Ground-state energy of a 1:2:1 mixture of vortices with Z = 3, 4 and 8 in 2 dimensions

Classical vortices of the species P, Q and R, with charges Z = 3, 4 and 8, fill a plane in the proportions 1:2:1. The pair energy is −Z_i Z_j ln r. A rigid background of charge density −1 neutralizes them, so a formula unit takes the area 19. Bound E₀, the infimum of the energy per formula unit PQ₂R over all periodic arrangements, with any cell.

Bounds are rounded outwards (lower ones down, upper ones up). Gaps and other differences come from the printed bounds.

Spread each charge over a disc of radius a. That can only lower the repulsions, and the smeared system's field energy is nonnegative. Undoing the self-energy and the change in the background's attraction leaves (Z²/2)(ln a − 1/4) − πZa²/4 per particle (Onsager, Lieb and Narnhofer). With one radius for all, the best area is ΣZ²/ΣZ = 105/19, so a = 1.326 and E₀ ≥ −24.55 (bounds use the unrounded a). It's better to let each cover just the background that it neutralizes, which gives Z²(½ ln a − 3/8):
species | a | bound per particle | number
P | 0.97721 | −3.47877 | 1
Q | 1.1284 | −5.03375 | 2
R | 1.5958 | −9.04462 | 1
The sum is E₀ ≥ −22.5909.

Neutral crystals can coexist as thick slabs, and their energies add. The table gives Ewald energies per particle. It has the pure crystals and the best compounds tried (overall or for this composition), whose free parameters are tuned within a range.
formula | structure type | if unmixed | change | value, at most
P | triangular | – | – | −3.473150
Q | triangular | – | – | −5.023761
R | triangular | – | – | −9.004693
PQ₂ | centred honeycomb | −4.506891 | 0.010 | −4.496867
P₂Q | centred honeycomb | −3.990020 | 0.0065 | −3.983524
P₂R | double rows (b/a = 2.79) | −5.316998 | 0.0076 | −5.309379
P₄R | squares in squares | −4.579459 | 0.016 | −4.563792
The lowest combination with the right composition is P + 2 Q + R, with E ≤ −22.5253. This state is 0.0656 above the better smearing bound. Overlaps account (from unrounded values) for 1.1% (P–P), 3.8% (Q–Q) and 7.7% (R–R), and field energy for the rest.

More generally, replace each pair energy by a smooth h_ij(r) that is no larger. If the matrix of Fourier transforms ĥ_ij(k) is positive semidefinite, the sum of h over all pairs and self-pairs is a sum of squares over k, so keeping k = 0 alone gives E₀ ≥ [Σ n_i n_j ∫(h_ij − v_ij)/19 − Σ n_i h_ii(0)]/2, where n = 1, 2, 1 and v_ij is the true pair energy. A semidefinite program takes h_ij as a Gaussian-smoothed pair energy plus a polynomial in r² times a Gaussian, and interval arithmetic verifies it. Its dual is the relaxed optimum, a set of neighbour shells (uncertified, and counted only above 0.02 neighbours) that no crystal need have. The uniform discs aren't among these functions, which is why a low degree can do worse. The table has the nearest shell of the pairs with R. Gaps are relative to ΣZ² = 105, the coupling of a formula unit.
method | R around P | R around Q | R around R | lower bound | gap | seconds (per Gaussian width)
one radius | – | – | – | −24.55 | 1.9% | –
own radii | – | – | – | −22.5909 | 0.062% | –
degree 3 | – | 0.091 at 2.68 | 6.43 at 3.09 | −22.822 | 0.28% | 0.4
degree 7 | 2.33 at 2.46 | 1.49 at 2.61 | 2.06 at 3.07 | −22.5574 | 0.031% | 0.9
degree 15 | 2.12 at 2.46 | 2.09 at 2.61 | 1.12 at 3.07 | −22.5406 | 0.015% | 1.3
degree 25 | 2.23 at 2.46 | 2 at 2.61 | 1.2 at 3.07 | −22.5397 | 0.014% | 2.8
So −22.5397 ≤ E₀ ≤ −22.5253. For comparison, P has 6 P around P at 1.86; Q has 6 Q around Q at 2.15; R has 6 R around R at 3.04.

Do the species mix? For one species with Z = 1 at density 1, the same method proves an energy ε of at least −0.6605588 per particle. By scaling, a fully separated state, whatever its crystals, has E ≥ Σ n Z²(ε + ¼ ln Z) ≥ −22.5254, and the pure crystals above give E ≤ −22.5253. No trial state here is below −22.5254, so the bounds only show that mixing saves at most 0.0144 per formula unit.